Cluster expansion of a lattice gas on the square lattice: how to share the energy among clusters

The infinite square lattice consists of the integer points (x, y), with metric R² = x² + y². Each site has an occupation n = 0 or 1, and H = Σ V nᵢnⱼ + Σ W nᵢnⱼnₖ + Σ Y nᵢnⱼnₖnₗ − Σ μ nᵢ, counting each pair once, with couplings labelled by symmetry class. W acts on every image of the right triangle (0,0), (1,0), (0,1) (4 per site). Y acts on every image of the square (0,0), (1,0), (0,1), (1,1) (1 per site).

class | R² | example | pairs per site
1 | 1 | (0,0) to (1,0) | 2
2 | 2 | (0,0) to (1,1) | 2
3 | 4 | (0,0) to (2,0) | 2

Bound the ground-state energy per site, E₀, for (V₁, V₂, V₃, W, Y, μ) = (12, 9, 5, −2, 2, 60), (5, 3, 3, 1, −2, 4) and (4, 1, 1, −1, −1, 10).

With spatial averages θ = ⟨n⟩, P = ⟨nᵢnⱼ⟩, T = ⟨nᵢnⱼnₖ⟩ and U = ⟨nᵢnⱼnₖnₗ⟩, the energy per site is E = 2V₁P₁ + 2V₂P₂ + 2V₃P₃ + 4WT + YU − μθ. If a cluster's energy ε averages to E over its symmetry images, then E₀ ≥ min ε. Equal shares divide each coefficient by the number of such terms in the cluster. Optimized shares, from a linear program, move weight between terms that are congruent under the lattice's symmetries. Consistent marginals also allow differences of congruent products that are not in H, which average to zero too. Every bound is checked exactly on all states. The clusters need not be nested, and a site's letter also stands for its value.

sites | cluster | terms in θ, P₁, P₂, P₃, T, U | states up to symmetry
6 | a (0,0), b (1,0), c (2,0), d (0,1), e (1,1), f (2,1) | 6, 7, 4, 2, 8, 2 | 24
9 | a (0,0), b (1,0), c (2,0), d (0,1), e (1,1), f (2,1), g (0,2), k (1,2), l (2,2) | 9, 12, 8, 6, 16, 4 | 102
10 | a (−1,0), b (0,0), c (1,0), d (2,0), e (3,0), f (−1,1), g (0,1), k (1,1), l (2,1), m (3,1) | 10, 13, 8, 6, 16, 4 | 288
12 | a (0,−1), b (1,−1), c (−1,0), d (0,0), e (1,0), f (2,0), g (−1,1), k (0,1), l (1,1), m (2,1), o (0,2), p (1,2) | 12, 16, 14, 8, 24, 5 | 570

The 6-site cluster can be checked by hand. The table below lists its states up to symmetry, with their sums of the terms in θ, P₁, P₂, P₃, T, U, and their energies.
For (12, 9, 5, −2, 2, 60), equal shares for (θ, P₁, P₂, P₃, T, U) are (−10, 24/7, 9/2, 5, −1, 1), which gives ε₁ ≥ −162/7. Adding (5/7)(a + c + d + f) − (10/7)(b + e) + (5/14)(ab + bc + de + ef) − (5/7)(ad + cf) − (6/7)(abd + ade + bcf + cef) + (6/7)(abe + bce + bde + bef), which averages to 0, gives ε₁′ ≥ −152/7.
For (5, 3, 3, 1, −2, 4), equal shares are (−2/3, 10/7, 3/2, 3, 1/2, −1), which gives ε₂ ≥ −4/3. Adding (1/6)(a + c + d + f) − (1/3)(b + e), which averages to 0, gives ε₂′ ≥ −1.
For (4, 1, 1, −1, −1, 10), equal shares are (−5/3, 8/7, 1/2, 1, −1/2, −1/2), which gives ε₃ ≥ −151/42. Adding (1/42)(a + c + d + f) − (1/21)(b + e) + (1/14)(ab + bc + de + ef) − (1/2)(ad + cf) + (5/7)be, which averages to 0, gives ε₃′ ≥ −23/7.

abcdef | sums of its terms | 14ε₁ | 14ε₁′ | 42ε₂ | 14ε₂′ | 42ε₃ | 14ε₃′
000000 | 0, 0, 0, 0, 0, 0 | 0 | 0 | 0 | 0 | 0 | 0
000001 | 1, 0, 0, 0, 0, 0 | −140 | −130 | −28 | −7 | −70 | −23
000010 | 1, 0, 0, 0, 0, 0 | −140 | −160 | −28 | −14 | −70 | −24
000011 | 2, 1, 0, 0, 0, 0 | −232 | −237 | 4 | −1 | −92 | −30
000101 | 2, 0, 0, 1, 0, 0 | −210 | −190 | 70 | 28 | −98 | −32
000111 | 3, 2, 0, 1, 0, 0 | −254 | −244 | 162 | 54 | −72 | −22
001001 | 2, 1, 0, 0, 0, 0 | −232 | −222 | 4 | 6 | −92 | −37
001010 | 2, 0, 1, 0, 0, 0 | −217 | −227 | 7 | 0 | −119 | −40
001011 | 3, 2, 1, 0, 1, 0 | −275 | −292 | 120 | 40 | −114 | −44
001100 | 2, 0, 0, 0, 0, 0 | −280 | −260 | −56 | −14 | −140 | −46
001101 | 3, 1, 0, 1, 0, 0 | −302 | −282 | 102 | 41 | −120 | −46
001110 | 3, 1, 1, 0, 0, 0 | −309 | −304 | 39 | 13 | −141 | −46
001111 | 4, 3, 1, 1, 1, 0 | −297 | −299 | 278 | 95 | −94 | −36
010010 | 2, 1, 0, 0, 0, 0 | −232 | −272 | 4 | −8 | −92 | −22
010011 | 3, 2, 1, 0, 1, 0 | −275 | −288 | 120 | 33 | −114 | −28
010101 | 3, 0, 2, 1, 0, 0 | −224 | −224 | 168 | 56 | −126 | −42
010111 | 4, 3, 2, 1, 2, 0 | −248 | −234 | 362 | 116 | −94 | −20
011011 | 4, 4, 2, 0, 4, 1 | −284 | −304 | 296 | 94 | −151 | −46
011101 | 4, 2, 2, 1, 1, 0 | −282 | −289 | 281 | 96 | −121 | −46
011110 | 4, 3, 2, 0, 2, 0 | −318 | −304 | 236 | 74 | −136 | −34
011111 | 5, 5, 3, 1, 5, 1 | −257 | −250 | 538 | 177 | −131 | −38
101101 | 4, 2, 0, 2, 0, 0 | −324 | −304 | 260 | 96 | −100 | −46
101111 | 5, 4, 2, 2, 2, 0 | −270 | −284 | 520 | 178 | −74 | −36
111111 | 6, 7, 4, 2, 8, 2 | −196 | −196 | 840 | 280 | −126 | −42

For (12, 9, 5, −2, 2, 60), take vacancies only where 6x − y ≡ 0, 1, 4, 5, 8, 11 mod 14 (14-site cell). Its moments (θ, P₁, P₂, P₃, T, U) are (4/7, 2/7, 9/28, 1/7, 1/7, 1/14), so E₀ ≤ −297/14. The table gives a lowest state of each cluster under equal shares, and its lower bounds. Gaps, in brackets, are relative to the ordering energy (a uniformly random configuration’s energy minus this one’s), −143/8 + 297/14 = 187/56. An entry “same” repeats the bound to its left.

sites | lowest state | equal | optimized | marginals
6 | 101101 | −162/7 (58%) | −152/7 (15%) | same
9 | 011100101 | −95/4 (76%) | −446/21 (0.71%) | −297/14
10 | 1001111001 | −653/26 (117%) | −152/7 (15%) | same
12 | 111001100111 | −202/7 (229%) | −278/13 (5.1%) | −297/14

So E₀ = −297/14. On 6 sites equal shares pick 101101, which, averaged over the cluster's symmetries, gives ⟨b⟩ = 0 but ⟨a⟩ = 1, although these are congruent. On 9 sites optimized shares still allow 001110110 (2/7), 001111100 (1/21), 001111110 (2/21), 010101101 (2/21), 011100111 (2/7) and 011110101 (4/21), which give ⟨bdef⟩ = 1/42 but ⟨abce⟩ = 0.

For (5, 3, 3, 1, −2, 4), take particles only where 2x − y ≡ 0 mod 5 (5-site √5×√5 cell). Its moments are (1/5, 0, 0, 0, 0, 0), so E₀ ≤ −4/5. Gaps, in brackets, are relative to the ordering energy, 31/8 + 4/5 = 187/40. Consistent marginals gain nothing over optimized shares on these clusters.

sites | lowest state | equal | optimized
6 | 001100 | −4/3 (11%) | −1 (4.3%)
9 | 000001100 | −8/9 (1.9%) | −4/5
10 | 0010010001 | −6/5 (8.6%) | −1 (4.3%)
12 | 011000000110 | −4/3 (11%) | −4/5

So E₀ = −4/5.

For (4, 1, 1, −1, −1, 10), take vacancies only at (0,0), (2,0), (1,1), (1,2), with periods (3,0), (0,3) (9-site 3×3 cell). Its moments are (5/9, 2/9, 1/3, 2/9, 1/9, 1/9), so E₀ ≤ −29/9. Gaps, in brackets, are relative to the ordering energy, −41/16 + 29/9 = 95/144. Consistent marginals gain nothing over optimized shares on these clusters.

sites | lowest state | equal | optimized
6 | 011011 | −151/42 (57%) | −23/7 (9.6%)
9 | 001110110 | −61/18 (25%) | −29/9
10 | 1101111011 | −305/78 (104%) | −23/7 (9.6%)
12 | 111001100111 | −86/21 (132%) | −29/9

So E₀ = −29/9. On 6 sites equal shares pick 011011, which gives ⟨be⟩ = 1 but ⟨ab⟩ = 1/2.

The linear programs for the two largest clusters took 0.1 s on 10 sites and 0.3 s on 12 sites.